Zero-range trimers of three nucleons of total spin and isospin 1/2

Three nucleons of total spin and isospin 1/2 are at rest in the continuum, with orbital angular momentum L = 0. Units are MeV and fm, with ħ²/2m = 20.74. The spin-singlet and spin-triplet pairs have zero-range s-wave forces, which act only while the third particle's wave number q is below Λ = 40. The scattering length is a₁ = −5, −10, −23.7, ∞, 20 or 6 for the first, with a₂ = 20. Enclose the trimers' energies E = −B.

Bounds and ranges are rounded outwards (lower ends down, upper ends up), with λ and each entry of Schur's maximum rounded up. Percentage excesses come from the printed bounds.

Counting levels. Below the dimer threshold, the number of levels under −B equals the number of eigenvalues above 1 of the Skorniakov–Ter-Martirosian kernel K(q, q′) on 0 < q < Λ (Birman–Schwinger). With k = ħ²/2m, a pair ij and its spectator l have kinetic energy κp² + νq², where κ = kᵢ + kⱼ and ν = kₗ + kᵢkⱼ/κ, and d(q) is the pair's inverse scattering amplitude. Passing a particle k from a pair κ to a pair κ′ contributes w/(π sin φ) times the Legendre function Q₀(z) = artanh(1/z), where sin φ = k/√(κκ′) and w counts the spin-weighted exchanges:
spin-singlet has κ = 41.48 and ν = 31.11, so d₁(q) = √(0.75q² + 0.02411B) − 1/a₁;
spin-triplet has κ = 41.48 and ν = 31.11, so d₂(q) = √(0.75q² + 0.02411B) − 1/a₂;
w = 1/2 and sin φ ≈ 0.5000 give K₁₁ ≈ 0.3183 Q₀[(41.48q² + 41.48q′² + B)/(41.48qq′)]/√(d₁(q) d₁(q′));
w = 3/2 and sin φ ≈ 0.5000 give K₁₂ ≈ 0.9549 Q₀[(41.48q² + 41.48q′² + B)/(41.48qq′)]/√(d₁(q) d₂(q′));
w = 1/2 and sin φ ≈ 0.5000 give K₂₂ ≈ 0.3183 Q₀[(41.48q² + 41.48q′² + B)/(41.48qq′)]/√(d₂(q) d₂(q′)).
K is symmetric. These decimals are rounded, and everything is calculated from the unrounded κ, ν and sin φ.

Scale invariance. At B = 1/a = 0 and without the cut-off, each block multiplies q^(is − 1/2) by 2w sinh(φs)/[s sin 2φ cosh(πs/2)]. At s = 0 these form the matrix [0.6046, 1.8138; 1.8138, 0.6046], whose top eigenvalue is at most λ = 2.419. It falls to 1 at s₀ ∈ [1.00623, 1.00624], so when every a is infinite there is an Efimov tower, with energy ratios tending to exp(2π/s₀) ≈ 515. Since Q₀ is positive and falls as B grows, Schur's test rules out levels below −B if d(q) ≥ λq√(ν/κ) for all q < Λ. Take a₁ = −23.7, where the threshold is at B ≈ 0.1037. The worst q is Λ, so B ≤ max of κ(λΛ√(ν/κ) + 1/a)² − νΛ², that is of 2.42×10⁵ and 2.42×10⁵.

Sharper tests. A trace of K² or K⁴ below 1 also excludes levels. For two-sided bounds, K is interpolated at n Gauss points on each of about 5 panels (more at shallower depths). Analyticity bounds the error in the Hilbert–Schmidt norm by a δ ∝ 3⁻ⁿ, and no eigenvalue moves by more. For the lowest level:
test | B ≥ | B ≤ | its excess over the best lower bound | time
Schur's test | – | 2.42×10⁵ | 11404% | <0.01 s
tr K² < 1 | – | 3441 | 64% | 0.07 s
tr K⁴ < 1 | – | 2248 | 6.9% | 0.07 s
n = 7, δ ≈ 0.079 | 847 | 3223 | 53% | 0.1 s
n = 10, δ ≈ 0.0029 | 2069 | 2139 | 1.7% | 0.1 s
n = 14, δ ≈ 3.6×10⁻⁵ | 2103.2 | 2104.2 | 0.024% | 0.1 s
n = 19, δ ≈ 1.5×10⁻⁷ | 2103.704 | 2103.713 | 0.00043% | 0.1 s
At that level K's largest eigenvalues in size are about 1.000, −0.500, 0.199, −0.100 and 0.039; all but the 1 are slack in the traces. The leading eigenvector is 50% spin-singlet and 50% spin-triplet. As the depth below threshold shrinks, the three highest eigenvalues rise (uncertified; the trace runs over all, unrounded):
depth | first | second | third | tr K²
2×10⁵ | 0.0554 | 0.00029 | 1.9×10⁻⁶ | 0.003833
20000 | 0.4260 | 0.0281 | 0.00204 | 0.2279
2000 | 1.012 | 0.2051 | 0.0409 | 1.334
200 | 1.448 | 0.5004 | 0.1592 | 2.968
20 | 1.728 | 0.8072 | 0.3367 | 4.717
0.2 | 2.035 | 1.302 | 0.7310 | 8.216
0.002 | 2.181 | 1.555 | 0.9467 | 10.42

The spectrum, with n = 19 (14 for the last column) and up to five levels. Depths are measured from the threshold.
a₁ | threshold B | depths of the levels | any other is shallower than
−5 | 0.1037 | [2057, 2058]; [2.454, 2.455] | 5×10⁻⁵
−10 | 0.1037 | [2086, 2087]; [3.401, 3.402] | 5×10⁻⁵
−23.7 | 0.1037 | [2103, 2104]; [4.065, 4.067] | 5×10⁻⁵
∞ | 0.1037 | [2116, 2117]; [4.611, 4.612]; [0.001703, 0.001705] | 5×10⁻⁵
20 | 0.1037 | [2130, 2131]; [5.330, 5.331]; [0.04192, 0.04193] | 5×10⁻⁵
6 | 1.152 | [2164, 2165]; [6.296, 6.297] | 0.0001